Bottom of the lowest band, from local energies, in a rhombohedral lattice with space group R3̄c

A particle in the infinite continuum has H = −∇² + V, where

V = 0.4 C₁
C₁ = cos(3x − 2y − z) − cos(3x − y + z) − cos(2x − 3y − z) + cos(2x + y + z) + cos(x − 3y + z) − cos(x + 2y − z)

The coordinates are the phases bᵢ·r of the conventional cell's reciprocal basis, so ∇² = ∂x² + ∂x∂y + ∂y² + 0.25∂z², with energies in units of ħ²b₁²/2m. Reciprocal vectors G = (h, j, l) have integer entries with j + l − h divisible by 3, and |G|² = h² + hj + j² + 0.25l². Bound the least energy E₀, which is measured from V's mean.

Bounds and percentage ranges are rounded outwards (lower limits down, upper ones up). Percentages come from the printed numbers.

Term by term V ≥ −(0.4×6) = −2.4, and subdividing the cell proves V ≥ v = −1.76. To improve on E₀ ≥ −1.76, write H = (∇ + ∇S)†·(∇ + ∇S) + ε, with S real and periodic. Here ε = V + ∇²S − |∇S|² is the local energy of exp(−S). The first term is nonnegative and annihilates exp(−S), so min ε ≤ E₀ ≤ max ε (Barta).

Build S from C₁. Each symmetrized wave C below has −∇²C = tC, so its coefficient in ∇Cᵢ·∇Cⱼ is that in CᵢCⱼ times (tᵢ + tⱼ − t)/2.

wave | t | size at most
C₁ | 7.25 | 6
C₂ = cos(x − 2z) + cos(y + 2z) + cos(x − y + 2z) | 2 | 3
C₃ = cos(2x − y) + cos(x − 2y) + cos(x + y) | 3 | 3
C₄ = cos(3x − 2y + 2z) + cos(3x − y − 2z) + cos(2x − 3y + 2z) + cos(2x + y − 2z) + cos(x − 3y − 2z) + cos(x + 2y + 2z) | 8 | 6
C₅ = cos(4x − 2y) + cos(2x − 4y) + cos(2x + 2y) | 12 | 3
C₆ = cos(4x − 2z) + cos(4y + 2z) + cos(4x − 4y + 2z) | 17 | 3
C₇ = cos(5x − 4y) + cos(5x − y) + cos(4x − 5y) + cos(4x + y) + cos(x − 5y) + cos(x + 4y) | 21 | 6
C₈ = cos(5x + 2z) + cos(5y − 2z) + cos(5x − 5y − 2z) | 26 | 3
C₉ = cos(6x − 3y) + cos(3x − 6y) + cos(3x + 3y) | 27 | 3
C₁₀ = cos(6x − 4y − 2z) + cos(6x − 2y + 2z) + cos(4x − 6y − 2z) + cos(4x + 2y + 2z) + cos(2x − 6y + 2z) + cos(2x + 4y − 2z) | 29 | 6

C₁² = 3 − C₂ − C₃ + C₄ − C₅ − C₆ + C₇ − C₈ − C₉ + (1/2) C₁₀, so |∇C₁|² = 87/4 − (25/4) C₂ − (23/4) C₃ + (13/4) C₄ − (5/4) C₅ + (5/4) C₆ − (13/4) C₇ + (23/4) C₈ + (25/4) C₉ − (29/8) C₁₀

For S = s₁C₁, ε has mean −21.75 s₁², and its terms include C₁ times 0.4 − 7.25 s₁.

The coefficient 8/145 would make ∇²S cancel V. Tuned for a term-by-term estimate, S = 0.055 C₁ gives
ε = −0.06579375 + 0.00125 C₁ + 0.01890625 C₂ + 0.01739375 C₃ − 0.00983125 C₄ + 0.00378125 C₅ − 0.00378125 C₆ + 0.00983125 C₇ − 0.01739375 C₈ − 0.01890625 C₉ + 0.010965625 C₁₀.
The waves add up to at most 0.43176 in size, so E₀ ≥ −0.4976.

Tuned for the true minimum, S = 0.052 C₁ gives
ε = −0.058812 + 0.023 C₁ + 0.0169 C₂ + 0.015548 C₃ − 0.008788 C₄ + 0.00338 C₅ − 0.00338 C₆ + 0.008788 C₇ − 0.015548 C₈ − 0.0169 C₉ + 0.009802 C₁₀.
Subdivision proves −0.2300 ≤ ε ≤ 0.101 everywhere.

Since min ε is concave in S, it can be maximized numerically, and then proved by subdivision. The listed waves join S in order of their terms' sizes in the last ε above. The shortfall is measured from the upper end of −0.0667 ≤ E₀ ≤ −0.0666, which Ritz's method and a Schur complement give in 504 fully symmetric functions (the ground state is positive, so it has that symmetry).

waves in S | rounded coefficient of C₁ | E₀ ≥ | relative shortfall | time
C₁ | 0.052 | −0.2300 | 245% | 0.1 s
+ C₄, C₁₀ | 0.055 | −0.1893 | 184% | 1.3 s
+ C₂, C₇, C₉ | 0.055 | −0.1227 | 84% | 5.0 s
+ C₃, C₅, C₆, C₈ | 0.055 | −0.0789 | 18% | 0.8 s

The dual of the first row minimizes the energy over densities subject only to the uncertainty relation ⟨−∇²⟩ ≥ (841/64) ⟨C₁⟩²/⟨87/4 − (25/4) C₂ − (23/4) C₃ + (13/4) C₄ − (5/4) C₅ + (5/4) C₆ − (13/4) C₇ + (23/4) C₈ + (25/4) C₉ − (29/8) C₁₀⟩. These means are uncertified:

mean of | relaxed density | ground state
C₁ | −1.1 | −0.3
−∇² | 0.20 | 0.067

Second-order perturbation theory gives −0.4²×3/7.25 ≈ −0.066207, which is provably too high, by 0.59% to 0.74% of |E₀|.